Gap of a frustration-free condensate with 6 modes

N bosons with annihilators a, b, c, d, e, f have the Hamiltonian H/N, where H = 3B₁†B₁ + 2B₂†B₂ + B₃†B₃ + 3B₄†B₄ + 2B₅†B₅ + B₆†B₆ + 2B₇†B₇ + B₈†B₈ + B₉†B₉ + 2B₁₀†B₁₀ and
B₁ = ac − 2b²
B₂ = 2ad − bc
B₃ = ae − 2bd
B₄ = af − be
B₅ = 4bd − c²
B₆ = be − cd
B₇ = 2bf − ce
B₈ = ce − 4d²
B₉ = cf − 2de
B₁₀ = 2df − e²
Bound the least nonzero level Δ as N → ∞.

All bounds are rounded outwards (lower ones down, upper ones up). The percentage width comes from the printed bounds.

H is a sum of positive terms hᵢⱼ, one for each pair of particles. On monomials in the creation operators it acts by differentiation, and is an integer matrix. It conserves n(b) + 2n(c) + 3n(d) + 4n(e) + 5n(f). Two particles: H = [[3,−12], [−6,24]] on ac,b²; H = [[8,−4], [−4,2]] on ad,bc; H = [[1,−2,0], [−2,36,−16], [0,−8,4]] on ae,bd,c²; H = [[3,−3,0], [−3,4,−1], [0,−1,1]] on af,be,cd; H = [[8,−4,0], [−4,3,−8], [0,−4,32]] on bf,ce,d²; H = [[1,−2], [−2,4]] on cf,de; H = [[8,−8], [−4,4]] on df,e²; and H = 0 on any other pair. So a pair term has norm at most 39.69.

Upper bounds. A condensate φ on which every B vanishes has zero energy. Move one boson to an eigenvector of the weighted sum of ∇B∇Bᵀ/|φ|². That state is an eigenstate of H/N up to an error of order 1/√N, so each nonzero eigenvalue x is at least Δ. For example, by amplitudes a:b:c:d:e:f,
1:0:0:0:0:0 has [[0,0,0,0,0,0], [0,0,0,0,0,0], [0,0,3,0,0,0], [0,0,0,8,0,0], [0,0,0,0,1,0], [0,0,0,0,0,3]], x²(x − 1)(x − 3)²(x − 8) = 0, so Δ ≤ 1.
0:0:0:0:0:1 has [[3,0,0,0,0,0], [0,8,0,0,0,0], [0,0,1,0,0,0], [0,0,0,8,0,0], [0,0,0,0,0,0], [0,0,0,0,0,0]], x²(x − 1)(x − 3)(x − 8)² = 0, so Δ ≤ 1.
16:8:8:2:2:1 has [[231,−846,320,224,8,48], [−846,3368,−1676,48,−32,−32], [320,−1676,1425,−1556,28,−56], [224,48,−1556,4696,−448,−16], [8,−32,28,−448,752,−704], [48,−32,−56,−16,−704,1376]]/393, so Δ ≤ 0.8772.
1:1:2:1:2:2 has [[36,−48,2,4,−4,6], [−48,140,−58,24,−10,10], [2,−58,54,−58,7,−4], [4,24,−58,160,−44,8], [−4,−10,7,−44,53,−31], [6,10,−4,8,−31,23]]/15, x²(16875x⁴ − 524250x³ + 5197275x² − 18612325x + 20455344) = 0, so Δ ≤ 2.028.

Lower bounds. H² sums products of pair terms that coincide (≥ 0), share one particle (T) or are disjoint (R ≥ 0). If T + tR ≥ κH for n particles and some fixed t, averaging over the n-subsets of N particles gives T + tR(n − 3)/(N − 3) ≥ κH(N − 2)/(n − 2). For large N the left side is at most H², so Δ ≥ κ/(n − 2). For n = 3, κ is the least generalized eigenvalue away from the zero mode. On the worst classes of connected states on which H acts:
abf,ace,ad²,b²e,bcd,c³: H = [[11,−4,0,−6,0,0], [−4,7,−8,−12,−2,0], [0,−4,48,0,−4,0], [−3,−6,0,32,−1,0], [0,−2,−8,−2,39,−48], [0,0,0,0,−8,12]], T = [[57,8,0,−168,11,0], [8,30,−144,−116,26,0], [0,−72,1152,56,−300,192], [−84,−58,56,416,−54,48], [11,26,−600,−108,493,−528], [0,0,64,16,−88,96]], κ = −2.804
acf,ade,b²f,bce,bd²,c²d: H = [[7,−2,−12,−3,0,0], [−2,13,0,−4,−4,0], [−6,0,40,−4,0,0], [−3,−4,−8,9,−8,−2], [0,−2,0,−4,104,−16], [0,0,0,−1,−16,6]], T = [[30,−18,−216,29,32,0], [−18,92,56,−26,−288,40], [−108,28,896,−134,0,8], [29,−26,−268,69,−576,108], [16,−144,0,−288,7200,−1112], [0,20,8,54,−1112,146]], κ = −7.474
adf,ae²,bcf,bde,c²e,cd²: H = [[19,−8,−4,−3,0,0], [−4,6,0,−2,0,0], [−4,0,11,−2,−8,0], [−3,−4,−2,44,−16,−2], [0,0,−4,−8,10,−8], [0,0,0,−1,−8,34]], T = [[224,−92,−74,−144,80,0], [−46,18,20,−14,0,4], [−74,40,68,−24,−48,36], [−144,−28,−24,613,−192,−18], [40,0,−24,−96,66,−56], [0,4,18,−9,−56,162]], κ = −2.103
aef,bdf,be²,c²f,cde,d³: H = [[4,−2,−6,0,0,0], [−2,52,−8,−16,−4,0], [−3,−4,12,0,−1,0], [0,−8,0,6,−2,0], [0,−4,−2,−4,8,−24], [0,0,0,0,−4,96]], T = [[15,−14,−38,0,11,0], [−14,1280,−396,−272,−156,0], [−19,−198,96,68,1,24], [0,−136,68,18,14,48], [11,−156,2,28,107,−1656], [0,0,8,16,−276,6144]], κ = −5.333
cf²,def,e³: H = [[2,−2,0], [−4,12,−24], [0,−4,12]], T = [[2,−18,48], [−36,132,−288], [16,−48,96]], κ² − 9κ − 24 = 0, κ = (9 − √177)/2
That proves nothing.
For n = 4, t = 1, κ is the least generalized eigenvalue away from the zero mode. On the worst classes of connected states on which H acts:
the 8 states connected to a²bf: κ = −1.432
the 9 states connected to a²cf: κ = −3.806
the 11 states connected to a²df: κ = −3.982
the 11 states connected to a²ef: κ = −7.083
the 12 states connected to a²f²: κ = −2.252
the 11 states connected to abf²: κ = −4.586
the 11 states connected to acf²: κ = −1.015
the 9 states connected to adf²: κ = −2.363
the 8 states connected to aef²: κ = −4.314
bf³,cef²,d²f²,de²f,e⁴: H = [[24,−4,0,0,0], [−12,5,−8,−4,0], [0,−4,64,−8,0], [0,−4,−16,20,−48], [0,0,0,−4,24]], T + R = [[384,−72,0,16,0], [−216,54,−208,−16,192], [0,−104,2816,−560,384], [48,−16,−1120,552,−1536], [0,16,64,−128,480]], 5κ⁴ − 420κ³ + 10300κ² − 73072κ − 76544 = 0, κ = −0.9229
cf³,def²,e³f: H = [[3,−2,0], [−6,20,−24], [0,−8,12]], T + R = [[6,−36,48], [−108,392,−480], [48,−160,192]], κ² − 18κ − 32 = 0, κ = 9 − √113
That proves nothing.

Lower bounds on Δ as n grows. Knabe's version uses only the n-particle gap ε and the pair term's norm, and the other columns are κ/(n − 2):
n | largest matrix | gap ε of H ≥ | Knabe (ε − 39.69)/(n − 2) | t = 0 | t = 1 | t = 100 | seconds
3 | 6 | 1.714 | none | fails (≈ −7.5) | fails (≈ −7.5) | fails (≈ −7.5) | 0.07
4 | 12 | 2.438 | none | fails (≈ −4.2) | fails (≈ −3.5) | fails (≈ −0.82) | 0.07
5 | 20 | 3.245 | none | fails (≈ −2.4) | fails (≈ −1.4) | fails (≈ −0.33) | 0.09
7 | 49 | 4.972 | none | fails (≈ −0.94) | fails (≈ −0.27) | 0.0293 | 0.2
10 | 141 | 7.675 | none | fails (≈ −0.20) | 0.259 | 0.347 | 1

So 0.347 ≤ Δ ≤ 0.8772, a width of 60% of the upper bound. A worst state (uncertified) at n = 10, t = 100 has mean composition ≈0:<1:7:<1:17:76%, against 65.1:16.3:16.3:1.0:1.0:0.3% for the best condensate above.